A ground-state bootstrap for a spin-½ chain with XXZ, ZZZ and Z terms

Each site n ∈ ℤ has a spin ½, with Pauli matrices Xₙ, Yₙ, Zₙ, and

H = Σₙ [XₙXₙ₊₁Zₙ₊₂ − ZₙZₙ₊₁Zₙ₊₂ − 0.25 Zₙ].

Without a trial state, bound ⟨XₙXₙ₊₁⟩ and the energy per site, e, in every translation-invariant ground state.

Bounds are rounded outwards (lower ones down, upper ones up). Widths and percentages come from the printed bounds.

A ground state is stationary and no local operator A can lower its energy, so ⟨[H, A]⟩ = 0 and ⟨A†[H, A]⟩ ≥ 0. Here

[H, Xₙ] = 2i(−0.25Yₙ + Xₙ₋₂Xₙ₋₁Yₙ − Zₙ₋₂Zₙ₋₁Yₙ − Zₙ₋₁YₙZₙ₊₁ − YₙZₙ₊₁Zₙ₊₂),
[H, Yₙ] = 2i(0.25Xₙ − Xₙ₋₂Xₙ₋₁Xₙ + Zₙ₋₂Zₙ₋₁Xₙ + Xₙ₋₁ZₙZₙ₊₁ + Zₙ₋₁XₙZₙ₊₁ + XₙZₙ₊₁Zₙ₊₂ + ZₙXₙ₊₁Zₙ₊₂),
[H, Zₙ] = 2i(−Xₙ₋₁YₙZₙ₊₁ − YₙXₙ₊₁Zₙ₊₂).

A semidefinite program over locally translation-invariant density matrices on four spins gives only ⟨XₙXₙ₊₁⟩ ≥ −1. Each line adds one equation, or the real part of one inequality, rescaled and with its strings translated to the origin. It was picked for its gain and brevity, from up to 12 violated ones tried at that step. Its value at the previous optimum and the program's new bound follow.
- A = Z₁ − Z₁Z₂: ⟨X₁X₂ − 2X₁X₂Z₃⟩ ≥ 0 (was −1.00), and now ⟨XₙXₙ₊₁⟩ ≥ −0.817.
- A = Y₁X₂: ⟨X₁X₂ − Y₁Y₂ + 4Z₁Z₃ − 4X₁X₂X₃X₄ − 4Y₁Y₂Z₃Z₄ + 4Z₁Z₂X₃X₄⟩ = 0 (was −6.75), and now ⟨XₙXₙ₊₁⟩ ≥ −0.778.
- A = 2X₂ + iY₂ + Z₁X₂: ⟨3Z₁ − 4X₁X₂ + 3Z₁Z₂ + 8X₁X₂Z₃ + 2Y₁Y₂Z₃ − 18Z₁Z₂Z₃ + 2Z₁Z₃Z₄ − 4Z₁Z₂Z₃Z₄⟩ ≤ −1 (was 8.96), and now ⟨XₙXₙ₊₁⟩ ≥ −0.711.
- A = X₁Y₂: ⟨X₁X₂ − Y₁Y₂ + 4Z₁Z₂ − 4X₁X₃ + 4X₁X₂Y₃Y₄ + 4X₁X₂Z₃Z₄ + 4X₁Z₂X₃Z₄ − 4Z₁Z₂Y₃Y₄⟩ = 0 (was −1.99), and now ⟨XₙXₙ₊₁⟩ ≥ −0.696.

Starting afresh from ⟨XₙXₙ₊₁⟩ ≤ 1:
- A = 2Z₁ − X₁X₂ + 2Z₁Z₂: ⟨Z₁ − 15X₁X₂ − Y₁Y₂ − 4Z₁Z₃ − 36X₁X₂Z₃ − 8X₁Z₂X₃ + 4Z₁Z₂Z₃ − 4X₁X₂X₃X₄ − 4Y₁Y₂Z₃Z₄ + 4Z₁Z₂X₃X₄⟩ ≥ 0 (was −20.56), and now ⟨XₙXₙ₊₁⟩ ≤ 0.884.
- A = X₁ + X₂ − 2iZ₁Y₂: ⟨21Z₁ − 4X₁X₂Z₃ − 4Y₁Y₂Z₃ + 8Z₁X₂X₃ − 4Z₁Y₂Y₃ + 36Z₁Z₂Z₃ + 8Z₁Z₃Z₄⟩ ≥ 0 (was −22.50), and now ⟨XₙXₙ₊₁⟩ ≤ 0.855.
- A = Z₁ + Z₁Z₂: ⟨X₁X₂ + 2X₁X₂Z₃⟩ ≤ 0 (was 0.18), and now ⟨XₙXₙ₊₁⟩ ≤ 0.806.
- A = Y₁X₂: ⟨X₁X₂ − Y₁Y₂ + 4Z₁Z₃ − 4X₁X₂X₃X₄ − 4Y₁Y₂Z₃Z₄ + 4Z₁Z₂X₃X₄⟩ = 0 (was −2.87), and now ⟨XₙXₙ₊₁⟩ ≤ 0.765.

Starting afresh from e ≤ 1.450:
- A = X₂ + iY₂ − 2Z₁X₂: ⟨21Z₁ + 4X₁X₂ − 18Z₁Z₂ − 12Z₁Z₃ − 16X₁X₂Z₃ + 8Y₁Y₂Z₃ + 36Z₁Z₂Z₃ + 8Z₁Z₃Z₄ − 8Z₁Z₂Z₃Z₄⟩ ≥ 1 (was −91.46), and now e ≤ 0.748.
- A = Y₂ − 2iX₁Z₂ − iZ₁X₂: ⟨7Z₁ + 20X₁X₂Z₃ + 6Y₁Y₂Z₃ + 4Z₁X₂X₃ + 4Z₁Y₂Y₃ − 22Z₁Z₂Z₃ + 4X₁X₃Z₄ + 2Z₁Z₃Z₄⟩ ≤ 0 (was 23.70), and now e ≤ 0.302.
- A = 2Z₂ − 2iX₁Y₂ + iY₁X₂: ⟨17Z₁ − 52X₁X₂Z₃ − 8Y₁Y₂Z₃ + 12Z₁Z₂Z₃ + 8X₁X₂Z₄ − 8Z₁Z₂Z₄ + 16X₁X₃Z₄ − 8Z₁Z₃Z₄⟩ ≥ 0 (was −28.80), and now e ≤ 0.220.

The state may be averaged over complex conjugation and over the Pauli strings that commute with H, which settles many equations. With the remaining ones that fit the window (for single strings A within it), and the inequalities of all A on k adjacent spins, the bounds are as follows. Widths are those of e, relative to the estimate |e| ≈ 1.42667 from the trial state below.

spins | k | equations | ⟨XₙXₙ₊₁⟩ | e | width / |e| | time
3 | 1 | 0 | −1 to 1 | −2.018 to 0.064 | 146% | 0.08 s
4 | 2 | 2 | −0.637 to 0.701 | −1.450 to −0.063 | 97% | 0.1 s
5 | 3 | 10 | −0.367 to 0.500 | −1.444 to −0.511 | 65% | 0.7 s
6 | 3 | 44 | −0.347 to 0.444 | −1.444 to −0.513 | 65% | 7 s

A matrix-product state of bond dimension 32 has ⟨XₙXₙ₊₁⟩ = −0.3137 and proves e ≤ −1.42667. On six spins:

conditions | ⟨XₙXₙ₊₁⟩
equations only | −0.667 to 0.786
equations, k = 1 | −0.612 to 0.786
equations, k = 2 | −0.516 to 0.614
equations, k = 3 | −0.347 to 0.444
e ≤ −1.42667 only | −0.397 to −0.206
equations, k = 3, e ≤ −1.42667 | −0.332 to −0.269

The interval from commutators, of width 0.791, is 4.1 times wider than the one from the trial energy, of width 0.191. On six spins positivity alone gives e ≥ −1.444, and commutators add nothing to these digits. Without a trial state, the best bounds are −0.347 ≤ ⟨XₙXₙ₊₁⟩ ≤ 0.444 and −1.444 ≤ e ≤ −0.513. They come from the first table's row for six spins. The programs' certificates are not printed.